Anticommuting sets for the Majorana–Hubbard model on two tetrahedra that share an edge

The γᵢ are Hermitian, with γᵢγⱼ + γⱼγᵢ = 2δᵢⱼ, and act on 8 states, of both fermion parities. A string is a Hermitian product such as iγ₁γ₂, and squares to 1. Enclose the lowest eigenvalue E₀ of
  H = 3iγ₁γ₂ − iγ₁γ₃ − iγ₁γ₄ + 3iγ₂γ₃ − iγ₂γ₄ + 3iγ₃γ₄ − iγ₃γ₅ − iγ₃γ₆ − iγ₄γ₅ + 3iγ₄γ₆ + 3iγ₅γ₆ − γ₁γ₂γ₃γ₅ − γ₁γ₂γ₃γ₆ + 3γ₁γ₃γ₅γ₆ − γ₂γ₄γ₅γ₆

Bounds are rounded outwards (lower ones down, upper ones up). Percentages come from the rounded numbers as printed.

Giving each term its own lowest eigenvalue, E₀ ≥ −27. These terms anticommute:
  iγ₁γ₂ with iγ₁γ₃, iγ₁γ₄, iγ₂γ₃, iγ₂γ₄, γ₁γ₃γ₅γ₆, γ₂γ₄γ₅γ₆
  iγ₁γ₃ with iγ₁γ₄, iγ₂γ₃, iγ₃γ₄, iγ₃γ₅, iγ₃γ₆
  iγ₁γ₄ with iγ₂γ₄, iγ₃γ₄, iγ₄γ₅, iγ₄γ₆, γ₁γ₂γ₃γ₅, γ₁γ₂γ₃γ₆, γ₁γ₃γ₅γ₆, γ₂γ₄γ₅γ₆
  iγ₂γ₃ with iγ₂γ₄, iγ₃γ₄, iγ₃γ₅, iγ₃γ₆, γ₁γ₃γ₅γ₆, γ₂γ₄γ₅γ₆
  iγ₂γ₄ with iγ₃γ₄, iγ₄γ₅, iγ₄γ₆, γ₁γ₂γ₃γ₅, γ₁γ₂γ₃γ₆
  iγ₃γ₄ with iγ₃γ₅, iγ₃γ₆, iγ₄γ₅, iγ₄γ₆, γ₁γ₂γ₃γ₅, γ₁γ₂γ₃γ₆, γ₁γ₃γ₅γ₆, γ₂γ₄γ₅γ₆
  iγ₃γ₅ with iγ₃γ₆, iγ₄γ₅, iγ₅γ₆, γ₁γ₂γ₃γ₆, γ₂γ₄γ₅γ₆
  iγ₃γ₆ with iγ₄γ₆, iγ₅γ₆, γ₁γ₂γ₃γ₅, γ₂γ₄γ₅γ₆
  iγ₄γ₅ with iγ₄γ₆, iγ₅γ₆, γ₁γ₂γ₃γ₅, γ₁γ₃γ₅γ₆
  iγ₄γ₆ with iγ₅γ₆, γ₁γ₂γ₃γ₆, γ₁γ₃γ₅γ₆
  iγ₅γ₆ with γ₁γ₂γ₃γ₅, γ₁γ₂γ₃γ₆
  γ₁γ₂γ₃γ₅ with γ₁γ₂γ₃γ₆, γ₁γ₃γ₅γ₆
  γ₁γ₂γ₃γ₆ with γ₁γ₃γ₅γ₆
A sum Σ aP of mutually anticommuting strings squares to Σ a², so it is at least −√(Σ a²). Splitting the terms into such groups,
  3iγ₁γ₂ − iγ₁γ₃ + 3iγ₂γ₃ ≥ −√(9 + 1 + 9) = −√19
  −iγ₁γ₄ + 3iγ₃γ₄ − iγ₄γ₅ + 3iγ₄γ₆ + 3γ₁γ₃γ₅γ₆ ≥ −√(1 + 9 + 1 + 9 + 9) = −√29
  −iγ₃γ₅ − iγ₃γ₆ − γ₂γ₄γ₅γ₆ ≥ −√(1 + 1 + 1) = −√3
  −γ₁γ₂γ₃γ₅ − γ₁γ₂γ₃γ₆ + 3iγ₅γ₆ ≥ −√(1 + 1 + 9) = −√11
  −iγ₂γ₄ ≥ −1
and E₀ ≥ −1 − √3 − √11 − √19 − √29 ≥ −15.7928.

Putting a = ⟨P⟩ gives Σ⟨P⟩² ≤ 1 on any such set. These inequalities can be added with weights, even where the sets overlap. The weighted sets
  1 × {iγ₁γ₂, iγ₁γ₃, iγ₂γ₃}
  2 × {iγ₁γ₂, iγ₂γ₃, iγ₂γ₄}
  1 × {iγ₁γ₃, iγ₂γ₃, iγ₃γ₄, iγ₃γ₅, iγ₃γ₆}
  4 × {iγ₄γ₅, iγ₄γ₆, iγ₅γ₆}
  1 × {iγ₃γ₆, iγ₄γ₆, iγ₅γ₆}
  2 × {iγ₁γ₂, iγ₂γ₃, γ₁γ₃γ₅γ₆}
  2 × {iγ₁γ₄, iγ₃γ₄, γ₁γ₂γ₃γ₅, γ₁γ₂γ₃γ₆, γ₁γ₃γ₅γ₆}
  2 × {iγ₁γ₄, iγ₃γ₄, iγ₄γ₆, γ₁γ₂γ₃γ₆, γ₁γ₃γ₅γ₆}
  2 × {iγ₂γ₃, iγ₃γ₄, iγ₃γ₅, iγ₃γ₆, γ₂γ₄γ₅γ₆}
add up to 5⟨iγ₁γ₂⟩² + 2⟨iγ₁γ₃⟩² + 4⟨iγ₁γ₄⟩² + 8⟨iγ₂γ₃⟩² + 2⟨iγ₂γ₄⟩² + 7⟨iγ₃γ₄⟩² + 3⟨iγ₃γ₅⟩² + 4⟨iγ₃γ₆⟩² + 4⟨iγ₄γ₅⟩² + 7⟨iγ₄γ₆⟩² + 5⟨iγ₅γ₆⟩² + 2⟨γ₁γ₂γ₃γ₅⟩² + 4⟨γ₁γ₂γ₃γ₆⟩² + 6⟨γ₁γ₃γ₅γ₆⟩² + 2⟨γ₂γ₄γ₅γ₆⟩² ≤ 17. By Cauchy–Schwarz, with each squared coupling divided by its coefficient in that sum,
  ⟨H⟩² ≤ 17·(9/5 + 1/2 + 1/4 + 9/8 + 1/2 + 9/7 + 1/3 + 1/4 + 1/4 + 9/7 + 9/5 + 1/2 + 1/4 + 9/6 + 1/2) = 173213/840,
so E₀ ≥ −14.3599.

For an upper bound, start from the state with iγ₁γ₂ = iγ₃γ₄ = iγ₅γ₆ = −1. With c = cos θ and s = sin θ, U = exp(iθG/2) has U†PU = cP + i·sPG if P anticommutes with G. Apply U in turn for
  G = iγ₃γ₆, c₁ = 4/5, s₁ = −3/5
  G = iγ₁γ₄, c₂ = 15/17, s₂ = 8/17
  G = iγ₃γ₅, c₃ = 15/17, s₃ = 8/17
  G = iγ₁γ₃, c₄ = 12/13, s₄ = −5/13
Only products of the fixed strings have nonzero means in the starting state, so ⟨iγ₁γ₂⟩ = −c₂c₄ = −180/221, ⟨iγ₁γ₃⟩ = −c₁s₂c₃ = −96/289, ⟨iγ₁γ₄⟩ = c₁c₂c₃s₄ = −900/3757, ⟨iγ₂γ₃⟩ = c₂s₄ = −75/221, ⟨iγ₂γ₄⟩ = s₂ = 8/17, ⟨iγ₃γ₄⟩ = −c₁c₂c₃c₄ = −2160/3757, ⟨iγ₃γ₅⟩ = −s₁c₄ − c₁s₂s₃s₄ = 11684/18785, ⟨iγ₃γ₆⟩ = c₁s₃c₄ − s₁s₂s₄ = 264/1105, ⟨iγ₄γ₅⟩ = ⟨γ₁γ₂γ₃γ₆⟩ = c₁c₂s₃ = 96/289, ⟨iγ₄γ₆⟩ = s₁c₂ = −9/17, ⟨iγ₅γ₆⟩ = −c₁c₃ = −12/17, ⟨γ₁γ₂γ₃γ₅⟩ = −s₁c₂ = 9/17, ⟨γ₁γ₃γ₅γ₆⟩ = −s₂ = −8/17, ⟨γ₂γ₄γ₅γ₆⟩ = c₁s₂c₃ = 96/289. This gives ⟨H⟩ = 3·(−180/221) + 96/289 + 900/3757 + 3·(−75/221) − 8/17 + 3·(−2160/3757) − 11684/18785 − 264/1105 − 96/289 + 3·(−9/17) + 3·(−12/17) − 9/17 − 96/289 + 3·(−8/17) − 96/289 ≤ −12.5896.

Hence −14.3599 ≤ E₀ ≤ −12.5896, a gap of 14% of the trial energy's depth below the spectrum's mean (at 0). Numerically (uncertified) E₀ ≈ −12.6931, so the lower bound has 94% of the slack. In the numerical ground state the sets have Σ⟨P⟩² ≈ 0.93, 0.98, 1.00, 0.93, 0.86, 0.98, 1.00, 1.00, 1.00. Equality in the bound would need, among other things, ⟨iγ₁γ₃⟩ ≈ 0.59, ⟨γ₁γ₃γ₅γ₆⟩ ≈ −0.59 and ⟨iγ₁γ₄⟩ ≈ 0.30, where that state has −0.34, −0.41 and −0.15.